Exactly solvable pieces for the spin-1/2 Heisenberg model on the pendant-spin body-centred cubic lattice, J = (1, 1/2)

Spins 1/2 sit on the infinite body-centred cubic lattice with one extra site hanging from every site. Its 3D cell has two sites (A, B), and A(1,0,0) is A shifted by (1,0,0) cells. Each cell's five bonds form two symmetry classes:
class 1, J₁ = 1: A–A(1,0,0), A–A(0,1,0), A–A(0,0,1), A–A(1,1,1) (making a connected net)
class 2, J₂ = 1/2: A–B (to the pendant sites, making dimers)
H = Σ J Sᵢ·Sⱼ counts each bond once, with ħ = 1. Bound the ground-state energy per site, e.

Decimal bounds are rounded outwards (lower ones down, upper ones up). Gaps and percentages come from the printed numbers.

Let cₖ be the mean of ⟨S·S⟩ over class k. The classes have 2 and 1/2 bonds per site, so e = 2c₁ + (1/4)c₂. An operator inequality on a small piece, averaged over its symmetry copies, constrains c₁ and c₂ in any state. Minimizing e under such constraints gives a lower bound. A piece's sites are numbered as listed, and a sum of spins shares its letter with its quantum number.

Single bonds allow −3/4 ≤ c₁, c₂ ≤ 1/4, so e ≥ −27/16, with the optimum c = (−3/4, −3/4).

Stars.
(a) On the nine-arm star {A, B, A(1,0,0), A(−1,0,0), A(0,1,0), A(0,−1,0), A(0,0,1), A(0,0,−1), A(1,1,1), A(−1,−1,−1)}, K = S₂+…+S₁₀ and T = S₁+K give S₁·K = (1/2)T(T+1) − (1/2)K(K+1) − 3/8, with minimum −11/4 at (K, T) = (9/2, 4) (next −9/4 at (7/2, 3), then −7/4 at (5/2, 2)). Its bonds 1–3, 1–4, 1–5, 1–6, 1–7, 1–8, 1–9, 1–10 (class 1) and 1–2 (class 2) give 8c₁ + c₂ ≥ −11/4, which the last optimum's −27/4 violates.
By (a), e = (1/4)(8c₁ + c₂) ≥ −11/16, now at c = (−5/16, −1/4).

Complete multipartite pieces.
(b) On the complete bipartite graph of 2 + 4 sites {A, A(1,1,0), A(1,0,0), A(0,1,0), A(0,0,−1), A(1,1,1)}, K = S₁+S₂, L = S₃+S₄+S₅+S₆ and T = K+L give K·L = (1/2)T(T+1) − (1/2)L(L+1) − (1/2)K(K+1), with minimum −3 at (K, L, T) = (1, 2, 1) (next −2 at (1, 1, 0)). Its eight bonds of class 1 give 8c₁ ≥ −3, which the last optimum's −5/2 satisfies.
They gain nothing, as c = (−5/16, −1/4) still satisfies the one inequality kept for these pieces.

Trial states give upper bounds.
Put B down and A up, reversing with each step along the first, second or third axis. Then 4 of 4 and 1 of 1 bonds are antiparallel, so c = (−1/4, −1/4) and e ≤ −9/16 = −0.5625.
On each antiparallel bond, with i up and j down, now apply exp(−2iθ SˣᵢSʸⱼ), and write s = sin θ, u = cos θ. These gates commute, and a partner of spin S shortens a site's mean spin by u^(2S). Summing 2S over a site's partners gives m = 9 (A) and 1 (B). With g = uᵐ⁻¹, a gated bond's ⟨S·S⟩ is multiplied by gᵢgⱼ + s(gᵢ + gⱼ):
  c₁ = −(1/4)u¹⁶ − (1/2)su⁸
  c₂ = −(1/4)u⁸ − (1/4)s − (1/4)su⁸
At s = 0.12, c ≈ (−0.27923, −0.29422) and e ≤ −0.6320.

Each row keeps the pieces above it, except in the last column. Gaps run from the exact fractions above to the −0.6320 of the gated state, relative to its magnitude.
pieces added | inequalities kept for these pieces (the strongest for each left side) | e ≥ | gap | e ≥ from these and single bonds
single bonds | 4 | −1.6875 | 167% | −1.6875
stars | 5 | −0.6875 | 8.8% | −0.6875
complete multipartite pieces | 1 | −0.6875 | 8.8% | −0.9375
The last column also rests on:
  for complete multipartite pieces, e = (1/4)c₂ + (1/4)(8c₁) ≥ −3/16 − 3/4 = −15/16
Of the inequalities kept in all rows together, four aren't printed above, as no bound in the table needs them.

So −0.6875 ≤ e ≤ −0.6320. With e ≤ −0.6320, the inequalities above force −0.375 ≤ c₁ ≤ −0.222.

Varying J₂ alone also uses:
  8c₁ ≥ −5/2, from equal weights on the eight-arm star {A, A(1,0,0), A(−1,0,0), A(0,1,0), A(0,−1,0), A(0,0,1), A(0,0,−1), A(1,1,1), A(−1,−1,−1)}
The bound is then a broken line:
J₂ | optimal c | e ≥
0 to 1/2 | (−5/16, −1/4) | −5/8 − (1/8)J₂
1/2 to 2 | (−1/4, −3/4) | −1/2 − (3/8)J₂